Anharmonic zero-point energy of HSN

In dimensionless normal coordinates q ∈ ℝ³, without rotational and Coriolis terms, model HSN by H = Σωᵢ(pᵢ² + qᵢ²)/2 + V₃ + V₄ + 0.8Σqᵢ⁶, with pᵢ = −i∂ᵢ. In cm⁻¹, ω₁ = 2076 (S–H stretch), ω₂ = 1182 (N–S stretch) and ω₃ = 1037 (bend), and

V₃ = −267q₁³ + 83q₁²q₂ − 102q₁²q₃ + 41(q₁q₂q₃ + q₂²q₃) + 75q₁q₃² − 64q₂³ − 62q₂q₃²,
V₄ = 44q₁⁴ − 19q₁³q₂ + 36q₁³q₃ − 45q₁²q₂q₃ − 59q₁²q₃² − 18q₁q₃³ + 4.8q₂⁴ + 5.6q₂²q₃² + 1.1q₃⁴.

These are the leading terms, rounded, of a fit to B3LYP/def2-TZVPP gradients, and the sextic wall is added by hand. Bound the lowest eigenvalue E. All claims are about this model, not about experiment.

Bounds, including any figure marked "at least", are rounded outwards (lower ones down, upper ones up), and the threshold for t is rounded up. Widths and percentages come from the printed numbers.

The wall is needed. Without it, the potential along q = t(1, 0, −1) is 1556.5t² − 90t³ − 31.9t⁴, negative beyond t = 5.72, so a wave packet moved out there has arbitrarily low energy.

The harmonic ground state has energy 2147.5, plus ¾(44 + 4.8 + 1.1) + ¼(−59 + 5.6) = 24.075 from V₄ and 4.5 from the wall. So E ≤ 2176.075. At second order, V₃'s mean slopes lower this by 363²/4152 + 85.5²/2364 + 30.5²/2074 = 35.28, and its three-quantum states by 11.08 (8.58 from q₁³). The result, 2129.72, is no bound.

For polynomials Wᵢ(q), ‖(∂ᵢ + Wᵢ)ψ‖² ≥ 0 says that pᵢ² ≥ ∂ᵢWᵢ − Wᵢ². So E ≥ L if the potential plus Σωᵢ(∂ᵢWᵢ − Wᵢ²)/2 − L is a sum of squares. A semidefinite program finds W and a Gram matrix of size 20, which are then made exact and checked. The slack is the distance from L to the best upper bound, 2133.92, relative to the 42.2 by which the harmonic state lies above that.

terms in Wᵢ | coefficients | L | slack | time
linear | 12 | 1568.8 | 1340% | 100 ms
linear, and qᵢ², qᵢ³ | 18 | 2018.7 | 273% | 90 ms
any quadratic (without qᵢ³) | 30 | 1963.3 | 404% | 100 ms
cubic in qᵢ and one other mode | 48 | 2117.9 | 38% | 100 ms
any cubic | 60 | 2126.8 | 17% | 200 ms

Ritz's method gives E ≤ 2142.55 with up to 2 quanta (10 states), 2134.05 with up to 4 quanta (35 states), 2133.93 with up to 6 quanta (84 states) and 2133.92 with up to 14 quanta (680 states).

The last certificate's largest terms are

W₁ ≈ 0.996q₁ − 0.123q₁² − 0.113 − 0.043q₁q₃ + 0.036q₁q₂
W₂ ≈ 1.005q₂ − 0.053q₂² − 0.038 + 0.024q₂q₃ − 0.019q₃²
W₃ ≈ 0.994q₃ + 0.046q₁q₃ − 0.037q₂q₃ − 0.037q₁²q₃ − 0.029

To first order, −267q₁³ calls for 3·(−267)/6228 = −0.13 as the coefficient of q₁² in W₁; the optimum has −0.12. The dual program is a relaxation: it minimizes the energy over moments of q that obey just these inequalities. The next table gives the fall in L when one Wᵢ alone is kept linear, and uncertified moments for linear W / cubic W / the best Ritz state.

mode | loss | ⟨q⟩ | ⟨q²⟩ | ⟨q⁴⟩
1 (2076) | 190 | 0.079 / 0.173 / 0.166 | 0.701 / 0.556 / 0.543 | 12.73 / 0.75 / 0.92
2 (1182) | 49 | 0.054 / 0.072 / 0.072 | 0.629 / 0.505 / 0.503 | 5.01 / 0.76 / 0.76
3 (1037) | 2.7 | −0.003 / 0.030 / 0.029 | 0.790 / 0.510 / 0.508 | 11.12 / 0.78 / 0.77

Of the first row's slack, the second row (one-mode terms) removes 80%, and the fourth (those and pairs of modes) 97%. For this model of HSN, 2126.8 ≤ E ≤ 2133.92, a width of 0.33% of E. The harmonic value 2147.5 is too high by at least 13, and the second-order one is not excluded. With the wall raised from 0.8, the same methods give [2134.6, 2144.0] (width 9.4) at 2.4 and [2155, 2175] (width 20) at 8.

Gaps and ratios use the printed bounds unless stated. Intermediate decimals and uncertified values are each rounded from full precision. The final lower bound is the row 'any cubic', and needs its whole certificate, not just the terms printed.